Two-sided bounds on the detachment energies of H₃CS⁻

H₃CS⁻ has C–S in that order along the threefold axis z, and one H in the yz plane. It has C–H = 1.12 Å, C–S = 1.83 Å and ∠HCS = 114°. Ĥ is the Coulomb Hamiltonian of 12 electrons (14 more are frozen) in 9 orbitals: 6a₁² 2e⁴ 7a₁² 3e⁴ of Hartree–Fock (RHF) in aug-cc-pVDZ, and the lowest 3 of the 4 virtual combinations closest to the STO-3G space. Its rounded integrals define a finite-basis problem, not the continuum one. Energies are in eV, with totals counted from E(RHF) = −437.151 Eh. The Fock levels are 6a₁ −15.81 (63% on S), 2e −9.75 (50% on C), 7a₁ −6.50 (56% on S), 3e −2.31 (95% on S), 8a₁ 17.19 (56% on S) and 4e 21.92. Percentages are uncertified weights of orbitals on sets of like atoms and, below, of vectors in excitations i → a of the RHF determinant (only the largest are listed).

ψ is the lowest of 1292 ¹A′ states (in Cs). Bound the vertical detachment energies I₁ ≤ I₂ ≤ …, counted within each symmetry, to ²A″ and ²A′ states of H₃CS in the same orbitals, with trial spaces of up to n + 1 holes and n particles (1h, 2h1p, …) and sharp floors under higher levels. Bounds are rounded outwards. Widths are taken from the printed bounds; other table entries, intermediate steps and diagnostics use unrounded values.

As exceptions, the intervals for I + ε and comparisons between bounds come from the printed numbers. In the tables, the Ritz value θ₁ is an upper bound, and so is rounded up.

A converged Temple bound fixes ψ's energy at −1.1403. Counted from there, Ritz values θ_j are upper bounds on I_j. Let W be the Gram matrix of their residuals, with W₁₁ = σ₁². Let β_m be level m + 1, rounded down after an untimed diagonalization and proved by a Cholesky factorization, so that I_(m+1) ≥ β_m. If θ_m < β_m, the eigenvalues of the m×m matrix θ_j δ_jk − W_jk/√((β_m − θ_j)(β_m − θ_k)) are lower bounds on I₁ to I_m (Lehmann; Temple for m = 1).

²A″ has 3000 states, beginning with 95% 3e hole, 92% 2e hole, 92% 3e² → 8a₁ and 91% 3e² → 8a₁, and β₁ = 8.94, β₂ = 11.57 and β₃ = 11.90. The bare 3e hole has θ = 2.306 + 1.140, and 19% of its variance is from 2h1p terms; its largest part is 43% 2e² 3e → 4e². At 3h2p, θ₁ = 1.848, θ₂ = 9.003, W₁₁ = 3.151, W₂₂ = 3.139 and |W₁₂| = 0.3645. Temple gives I₁ ≥ 1.848 − 3.151/(8.94 − 1.848) ≈ 1.40. For m = 2 the diagonal is 1.848 − 3.151/9.722 = 1.52 and 9.003 − 3.139/2.567 = 7.78, and the coupling 0.3645/√(9.722×2.567) = 0.0730, so I₁ ≥ 1.52 and I₂ ≥ 7.78.
space | size | ms | θ₁ | σ₁ | I₁ ≥ (m = 1) | I₁ ≥ (m = 2) | I₁ ≥ (m = 3) | I₂ without β₁
1h | 2 | 19 | 3.45 | 7.70 | −7.36 | −75.22 | – | [−3.87, 10.90]
2h1p | 54 | 26 | 2.88 | 6.81 | −4.78 | −5.94 | – | [−2.39, 9.69]
3h2p | 396 | 38 | 1.85 | 1.78 | 1.40 | 1.52 | – | [7.78, 9.01]
4h3p | 1292 | 320 | 1.83 | 1.23 | 1.60 | 1.66 | −4.22 | [8.72, 8.96]
5h4p | 2358 | 2300 | 1.8035 | 0.190 | 1.7984 | 1.7998 | 1.7999 | [8.9449, 8.9502]
6h5p | 2898 | 4800 | 1.8033 | 0.0909 | 1.8020 | 1.8023 | 1.8024 | [8.9497, 8.9500]
At 6h5p, m = 3 is 1.4 times as tight as Temple. At 4h3p, m = 3 is 26 times looser than Temple.

²A′ has 3048 states, beginning with 95% 3e hole, 95% 7a₁ hole, 92% 2e hole and 91% 3e² → 8a₁, and β₁ = 6.00, β₂ = 8.94 and β₃ = 11.90. The bare 3e hole has θ = 2.306 + 1.140, and 19% of its variance is from 2h1p terms; its largest part is 43% 2e² 3e → 4e². At 3h2p, Temple gives I₁ ≥ 1.848 − 1.775²/(6.00 − 1.848) ≈ 1.08.
space | size | ms | θ₁ | σ₁ | I₁ ≥ (m = 1) | I₁ ≥ (m = 2) | I₁ ≥ (m = 3) | I₂ without β₁ | I₃ without β₂
1h | 4 | 23 | 3.45 | 7.70 | −19.80 | −37.52 | −47.05 | [−6.14, 7.64] | [−3.58, 10.90]
2h1p | 60 | 23 | 2.88 | 6.81 | −11.97 | −8.88 | −3.70 | [−2.12, 6.79] | [0.18, 9.69]
3h2p | 408 | 32 | 1.85 | 1.78 | 1.08 | 1.40 | 1.53 | [5.59, 6.05] | [7.91, 9.01]
4h3p | 1312 | 260 | 1.83 | 1.23 | 1.45 | 1.60 | 1.67 | [5.89, 6.02] | [8.75, 8.96]
5h4p | 2388 | 2200 | 1.8035 | 0.190 | 1.7949 | 1.7984 | 1.7999 | [6.0058, 6.0090] | [8.9449, 8.9502]
6h5p | 2940 | 3900 | 1.8033 | 0.0909 | 1.8012 | 1.8020 | 1.8024 | [6.0085, 6.0089] | [8.9497, 8.9500]
At 3h2p, m = 3 is 2.4 times as tight as Temple.

The best bounds, including those from β, compare with Koopmans' theorem (ε is the Fock level, as rounded) as follows, for the distinct tabulated levels enclosed to within 2 eV:
state | largest part | I | width/I | Koopmans' −ε | I + ε
1 ²A″ | 95% 3e hole | [1.8024, 1.8033] | 0.050% | 2.31 | [−0.5076, −0.5067]
2 ²A′ | 95% 7a₁ hole | [6.0085, 6.0089] | 0.0067% | 6.50 | [−0.4915, −0.4911]
2 ²A″ | 92% 2e hole | [8.9497, 8.9500] | 0.0034% | 9.75 | [−0.8003, −0.8000]